H in a magnetic field of 1.5 and in a cavity of radius 2, m = −1: a lower bound from the local energy, built term by term

An electron moves at distance r from a charge 1 fixed at the origin, and at distance ρ from the z axis. A magnetic field of strength 1.5 is parallel to z. In the symmetric gauge, and with spin left out, it adds 1.5²/8 times the squared distance from the axis, and 1.5/2 times the angular momentum about it. A hard wall confines it to r ≤ 2. E is the lowest level with angular momentum −1 about the z axis. In atomic units
  H = −∇²/2 + V, with V = −1/r − 3/4 + 9ρ²/32.
A large variational calculation gives E ≈ 1.13445 (computed). The task is to prove a lower bound without a basis set.

The configurations are 0 ≤ ρ ≤ r ≤ 2. The lowest state is unique and has no nodes beyond those that its symmetry forces, so it is χ times a function of r and ρ, where χ = x − iy. As ∇²χ = 0, ∇²(χf) = χΔf, where Δf = ∇²f + 2∇χ·∇f/χ. Then
  |∇r|² = 1, |∇ρ|² = 1, ∇r·∇ρ = ρ/r, Δr = 4/r, Δρ = 3/ρ.

The local energy of φ = χ exp(−S) is
  W = Hφ/φ = V + ΔS/2 − |∇S|²/2.
For any state ψ of this form, integration by parts gives ⟨ψ|H − W|ψ⟩ = ∫|∇ψ − ψ∇φ/φ|²/2 ≥ 0, so E ≥ inf W (Barta's inequality). Here S must be finite inside the region. It may have cusps, but no kink across a surface, which would add a delta function to W. W is concave in the coefficients of S, so optimizing them is a convex problem with one constraint for each configuration, and only a few constraints are active. Adding a multiple of f to S changes W at the rate Δf/2 − ∇S·∇f. It can raise the best bound by at most its coefficient times the sum of these rates, weighted by the active constraints' Lagrange multipliers. Limits are for ε → 0⁺. Where W diverges, the constraint is that its leading coefficient is not negative, and the rates are those of that coefficient. The rates use the printed coefficients. Multipliers and optimized values are only computed. The multipliers add up to 1, apart from those where W diverges, and negligible ones are left out. “Proved” means that W ≥ the bound, with its denominators cleared, was verified rigorously for all configurations by Bernstein subdivision. Proved bounds are rounded down, and the gaps and their percentages come from the bounds and E as printed.

Start with S = αr + β ln(4 − r²), for which
  W = (2α − 1)/r − 3/4 + 9ρ²/32 − 5β/(4 − r²) − 2βr²/(4 − r²)² − (α − 2βr/(4 − r²))²/2.
With β = −1 and α = 0.8, E ≥ 0.63 is proved, which leaves a gap of 0.50 to the computed E.
At the optimum, the active constraints are:
  (1) r = 1.17, ρ = 0 (along the axis): multiplier 1
  (2) r = 2 − ε, ρ = 0 (at the wall, along the axis): ε²W → −β²/2 − β/2, multiplier 1.6
Constraint (1) lies on ρ = 0, where
  W = (2α − 1)/r − 3/4 − 5β/(4 − r²) − 2βr²/(4 − r²)² − (α − 2βr/(4 − r²))²/2.

Each new term comes from a scan of simple ones, with constants sized from the variational wave function. Every candidate in turn is added, with all the coefficients roughly optimized, and one is picked by how much of the gap it closes, with a penalty for a long Δf. The other candidates shown are sampled afterwards, favouring those that gain, but leaving out any that beat it or nearly tie. Pairs of the candidates shown are tried too, though some may be skipped. A pair is kept only if it looks clearly better than those tried that include the term picked and have no tiny coefficient. The search also tries dropping a term that it added earlier, or changing any constant in it. These tries are reported only when they are adopted.

Round 1. About 50 candidates are tried for a term γf, including these:
  f = ρ², Δf = 8.
  f = ln(0.5 + r²), Δf = 10/(0.5 + r²) − 4r²/(0.5 + r²)².
  f = r/(3 + ρ²), Δf = 12(3 − 2r² + ρ²)/(r(3 + ρ²)³).
  f = ρ⁴/r, Δf = 24ρ²/r − 10ρ⁴/r³.
With all the coefficients optimized again:
  f | rates at (1), (2) | weighted sum | best γ | bound
  ρ² | 4, 0 | 4 | 0.096 | 1.00
  ln(0.5 + r²) | −0.22, 0 | −0.22 | −0.65 | 0.78
  r/(3 + ρ²) | −0.51, 0 | −0.51 | −1.4 | 1.05
  ρ⁴/r | 0, 0 | 0 | no gain (meaning under about 1% of what is left to gain)
Keep r/(3 + ρ²), so that S = αr + β ln(4 − r²) + γr/(3 + ρ²).
With γ = −1.4, β = −1 and α = 1.11, E ≥ 1.051 is proved, which leaves a gap of 0.083.
At the optimum, the active constraints are:
  (1) r = 1.29, ρ = 1.17 (at 65° to the axis): multiplier 0.8
  (2) r = 0.63, ρ = 0 (along the axis): multiplier 0.2
  (3) r = 2 − ε, ρ = 0 (at the wall, along the axis): ε²W → −β²/2 − β/2, multiplier 1.1

Round 2. About 50 candidates are tried for a term δf, including these:
  f = ρ⁴/r², Δf = 24ρ²/r² − 18ρ⁴/r⁴.
  f = ρ²/(1 + r²), Δf = 8/(1 + r²) − 18ρ²/(1 + r²)² + 8r²ρ²/(1 + r²)³.
  f = ρ²/(0.3 + r)², Δf = 8/(0.3 + r)² − 16ρ²/(r(0.3 + r)³) + 6ρ²/(0.3 + r)⁴.
  f = ρ²/(0.3 + ρ), Δf = 8/(0.3 + ρ) − 7ρ/(0.3 + ρ)² + 2ρ²/(0.3 + ρ)³.
  f = ρ²/(0.5 + r²), Δf = 8/(0.5 + r²) − 18ρ²/(0.5 + r²)² + 8r²ρ²/(0.5 + r²)³.
  f = r³, Δf = 18r.
  f = rρ²/(3 + r), Δf = 8r/(3 + r) + 8ρ²/(r(3 + r)) − 10ρ²/(3 + r)² + 2rρ²/(3 + r)³.
With all the coefficients optimized again:
  f | rates at (1), (2), (3) | weighted sum | best δ | bound
  ρ⁴/r² | −0.027, 0, 0 | −0.022 | no gain
  ρ²/(1 + r²) | −0.41, 2.9, 0 | 0.25 | 0.016 | 1.054
  ρ²/(0.3 + r)² | −0.26, 4.6, 0 | 0.71 | 0.026 | 1.062
  ρ²/(0.3 + ρ) | −0.60, 13, 0 | 2.1 | 0.023 | 1.061
  ρ²/(0.5 + r²) | −0.40, 4.5, 0 | 0.58 | 0.018 | 1.057
  r³ | 1.2, 4.5, 0 | 1.9 | 0.018 | 1.072
  rρ²/(3 + r) | 0.011, 0.69, 0 | 0.15 | 0.12 | 1.063
Keep r³, so that S = αr + β ln(4 − r²) + γr/(3 + ρ²) + δr³.
With δ = 0.02, γ = −1.1, β = −0.998 and α = 1.02, E ≥ 1.069 is proved, which leaves a gap of 0.065.
At the optimum, the active constraints are:
  (1) r = 1.43, ρ = 1.18 (at 56° to the axis): multiplier 0.5993
  (2) r = 0.7, ρ = 0 (along the axis): multiplier 0.4
  (3) r = 1.97, ρ = 1.97 (perpendicular to the axis): multiplier 0.0007
Constraint (3) lies on r = ρ, where
  W = (2α − 1)/ρ − 3/4 + 9δρ + 9ρ²/32 + 2γ/(ρ(3 + ρ²)) − 6γρ/(3 + ρ²)² + 4γρ³/(3 + ρ²)³ − 5β/(4 − ρ²) − 2βρ²/(4 − ρ²)² − (α + 3δρ² + γ/(3 + ρ²) − 2γρ²/(3 + ρ²)² − 2βρ/(4 − ρ²))²/2.

Round 3. About 45 candidates are tried for a term ηf, including these:
  f = rρ², Δf = 8r + 8ρ²/r.
  f = ρ²/r, Δf = 8/r − 6ρ²/r³.
  f = rρ²/(0.3 + r), Δf = 8r/(0.3 + r) + 8ρ²/(r(0.3 + r)) − 10ρ²/(0.3 + r)² + 2rρ²/(0.3 + r)³.
  f = ρ²/(0.3 + r)².
  f = ρ⁴/r.
  f = r²/(0.5 + r²), Δf = 4(5 + 2r²)/(1 + 2r²)³.
  f = ρ⁴/(3 + r)², Δf = 24ρ²/(3 + r)² − 24ρ⁴/(r(3 + r)³) + 6ρ⁴/(3 + r)⁴.
With all the coefficients optimized again:
  f | rates at (1), (2), (3) | weighted sum | best η | bound
  rρ² | −1.1, 2.8, −380 | 0.19 | no gain
  ρ²/r | −0.44, 5.7, −34 | 2.0 | 0.025 | 1.115
  rρ²/(0.3 + r) | −0.90, 2.8, −120 | 0.50 | 0.056 | 1.086
  ρ²/(0.3 + r)² | −0.033, 4, −3.6 | 1.6 | 0.031 | 1.114
  ρ⁴/r | 0.95, 0, −390 | 0.30 | no gain
  r²/(0.5 + r²) | −0.42, 0.77, −3.5 | 0.054 | 0.12 | 1.075
  ρ⁴/(3 + r)² | 0.077, 0, −33 | 0.023 | no gain
Keep ρ²/r, so that S = αr + β ln(4 − r²) + γr/(3 + ρ²) + δr³ + ηρ²/r.
With η = 0.025, δ = 0.028, γ = −1.03, β = −0.991 and α = 0.939, E ≥ 1.1146 is proved, which leaves a gap of 0.020.
At the optimum, the active constraints are:
  (1) r = 1.25, ρ = 1.12 (at 64° to the axis): multiplier 0.5
  (2) r = 0.78, ρ = 0.68 (at 61° to the axis): multiplier 0.42
  (3) r = 1.78, ρ = 1.62 (at 66° to the axis): multiplier 0.08

Round 4. About 40 candidates are tried for a term ζf, including these:
  f = r²/(5 + r²), Δf = 10(25 + r²)/(5 + r²)³.
  f = rρ².
  f = ρ⁴/(1 + r)², Δf = 24ρ²/(1 + r)² − 24ρ⁴/(r(1 + r)³) + 6ρ⁴/(1 + r)⁴.
  f = ln(0.3 + r), Δf = 4/(r(0.3 + r)) − 1/(0.3 + r)².
  f = r/(1 + ρ²), Δf = 4(1 − 2r² + ρ²)/(r(1 + ρ²)³).
  f = ρ⁴/(0.3 + r), Δf = 24ρ²/(0.3 + r) − 12ρ⁴/(r(0.3 + r)²) + 2ρ⁴/(0.3 + r)³.
  f = ρ, Δf = 3/ρ.
With all the coefficients optimized again:
  f | rates at (1), (2), (3) | weighted sum | best ζ | bound
  r²/(5 + r²) | −0.113, 0.417, −1.20 | 0.023 | 0.16 | 1.1171
  rρ² | 1.35, 3.73, −30.2 | −0.17 | −0.0023 | 1.1151
  ρ⁴/(1 + r)² | 0.34, 0.88, −5.3 | 0.12 | 0.0052 | 1.1153
  ln(0.3 + r) | −0.47, 0.79, −2.2 | −0.079 | −0.048 | 1.1179
  r/(1 + ρ²) | 0.0011, −0.096, 0.63 | 0.011 | no gain
  ρ⁴/(0.3 + r) | 1.64, 2.82, −21.7 | 0.27 | no gain
  ρ | −0.50, 1.1, −4.1 | −0.12 | no gain
Keep ln(0.3 + r), so that S = αr + β ln(4 − r²) + γr/(3 + ρ²) + δr³ + ηρ²/r + ζ ln(0.3 + r).
With ζ = −0.048, η = 0.026, δ = 0.028, γ = −0.92, β = −0.993 and α = 0.955, E ≥ 1.1172 is proved, which leaves a gap of 0.017.
At the optimum, the active constraints are:
  (1) r = 1.3, ρ = 1.1 (at 58° to the axis): multiplier 0.62
  (2) r = 0.77, ρ = 0.67 (at 60° to the axis): multiplier 0.18
  (3) r = 0.63, ρ = 0.63 (perpendicular to the axis): multiplier 0.16
  (4) r = 1.83, ρ = 1.66 (at 65° to the axis): multiplier 0.04
  (5) r = ε, ρ = ε (at the origin, perpendicular to the axis): εW → 2α + 2γ/3 + 20ζ/3 + η − 1, multiplier 0.0063

Round 5. About 35 candidates are tried for a term κf, including these:
  f = ρ⁴, Δf = 24ρ².
  f = ρ⁴/(0.3 + r)², Δf = 24ρ²/(0.3 + r)² − 24ρ⁴/(r(0.3 + r)³) + 6ρ⁴/(0.3 + r)⁴.
  f = ρ⁴/(0.3 + r).
  f = ρ⁴/r².
  f = rρ²/(0.3 + r).
  f = ln(3 + ρ), Δf = 3/(ρ(3 + ρ)) − 1/(3 + ρ)².
  f = ρ⁴/(1 + r), Δf = 24ρ²/(1 + r) − 12ρ⁴/(r(1 + r)²) + 2ρ⁴/(1 + r)³.
With all the coefficients optimized again:
  f | rates at (1), (2), (3), (4), (5) | weighted sum | best κ | bound
  ρ⁴ | 4.7, 4.1, 3.7, −81, 0 | 1.0 | 0.00044 | 1.1181
  ρ⁴/(0.3 + r)² | 0.72, 1.9, 1.6, −11, 0 | 0.60 | 0.0061 | 1.1200
  ρ⁴/(0.3 + r) | 1.9, 2.8, 2.6, −31, 0 | 0.86 | 0.0022 | 1.1189
  ρ⁴/r² | 0.99, 2.8, 1.6, −13, 0 | 0.85 | 0.0031 | 1.1194
  rρ²/(0.3 + r) | 0.0089, 2.2, 2.3, −15, 0 | 0.17 | 0.0090 | 1.1185
  ln(3 + ρ) | −0.146, 0.273, 0.314, −1.16, 0.5 | −0.034 | no gain
  ρ⁴/(1 + r) | 1.5, 1.9, 1.8, −25, 0 | 0.56 | 0.0022 | 1.1186
Some of their pairs, including the one that looked best, as κf + νg:
  f | g | best κ, ν | bound
  ρ⁴/(0.3 + r)² | rρ²/(0.3 + r) | 0.0073, −0.0045 | 1.1201
  ρ⁴/r² | rρ²/(0.3 + r) | 0.0027, 0.0023 | 1.1194
  ρ⁴ | ρ⁴/(0.3 + r) | −0.0045, 0.013 | 1.1218
  ρ⁴ | ρ⁴/(1 + r) | −0.0087, 0.029 | 1.1232
Keep ρ⁴ and ρ⁴/(1 + r), so that S = αr + β ln(4 − r²) + γr/(3 + ρ²) + δr³ + ηρ²/r + ζ ln(0.3 + r) + κρ⁴ + νρ⁴/(1 + r).
With ν = 0.03, κ = −0.009, ζ = −0.054, η = 0.028, δ = 0.032, γ = −0.73, β = −0.994 and α = 0.91, E ≥ 1.1226 is proved, which leaves a gap of 0.012.
At the optimum, the active constraints are:
  (1) r = 1, ρ = 1 (perpendicular to the axis): multiplier 0.62
  (2) r = 1.25, ρ = 1.1 (at 62° to the axis): multiplier 0.14
  (3) r = 0.75, ρ = 0 (along the axis): multiplier 0.13
  (4) r = 1.76, ρ = 1.54 (at 61° to the axis): multiplier 0.11
  (5) r = ε, ρ = ε (at the origin, perpendicular to the axis): εW → 2α + 2γ/3 + 20ζ/3 + η − 1, multiplier 0.022

Round 6. About 15 candidates are tried for a term τf, including these:
  f = ρ²/(0.3 + ρ).
  f = ρ.
  f = ln(0.3 + ρ²), Δf = 8/(0.3 + ρ²) − 4ρ²/(0.3 + ρ²)².
  f = ρ²/(1 + r²).
  f = ρ⁴/r².
  f = ρ²/(r(0.3 + r)), Δf = 8/(r(0.3 + r)) − 6ρ²/(r³(0.3 + r)) − 6ρ²/(r²(0.3 + r)²) + 2ρ²/(r(0.3 + r)³).
  f = ρ⁶/r⁵, Δf = 48ρ⁴/r⁵ − 50ρ⁶/r⁷.
With all the coefficients optimized again:
  f | rates at (1), (2), (3), (4), (5) | weighted sum | best τ | bound
  ρ²/(0.3 + ρ) | −0.035, −0.39, 13, −3.4, 0 | 1.2 | 0.015 | 1.1240
  ρ | −0.080, −0.44, +∞, −3.5, 1.5 | +∞ | 0.017 | 1.1244
  ln(0.3 + ρ²) | −0.54, −1.0, 13, −4.3, 0 | 0.74 | 0.0079 | 1.1246
  ρ²/(1 + r²) | −0.54, −0.27, 2.6, −0.72, 0 | −0.11 | −0.029 | 1.1251
  ρ⁴/r² | −0.16, 0.75, 0, −6.8, 0 | −0.74 | −0.0089 | 1.1265
  ρ²/(r(0.3 + r)) | −0.83, −0.083, 5.1, −0.23, 3.3 | 0.18 | 0.017 | 1.1252
  ρ⁶/r⁵ | −2.6, 1.2, 0, −0.81, −1 | −1.6 | −0.0025 | 1.1253
Keep ρ⁴/r², so that S = αr + β ln(4 − r²) + γr/(3 + ρ²) + δr³ + ηρ²/r + ζ ln(0.3 + r) + κρ⁴ + νρ⁴/(1 + r) + τρ⁴/r².
With τ = −0.009, ν = 0.076, κ = −0.022, ζ = −0.059, η = 0.038, δ = 0.037, γ = −0.52, β = −0.997 and α = 0.851, E ≥ 1.126 is proved, which leaves a gap of 0.0085.

In all, S = 0.851r − 0.997 ln(4 − r²) − 0.52r/(3 + ρ²) + 0.037r³ + 0.038ρ²/r − 0.059 ln(0.3 + r) − 0.022ρ⁴ + 0.076ρ⁴/(1 + r) − 0.009ρ⁴/r²
gives E ≥ 1.126. The gap is 1.7% of the first one. Optimized, all the terms give 1.1265, and leaving out one that was added earlier would give:
  without r/(3 + ρ²): 1.108
  without r³: 1.090
  without ρ²/r: 1.080
  without ln(0.3 + r): 1.1207
  without ρ⁴: 1.1195
  without ρ⁴/(1 + r): 1.1194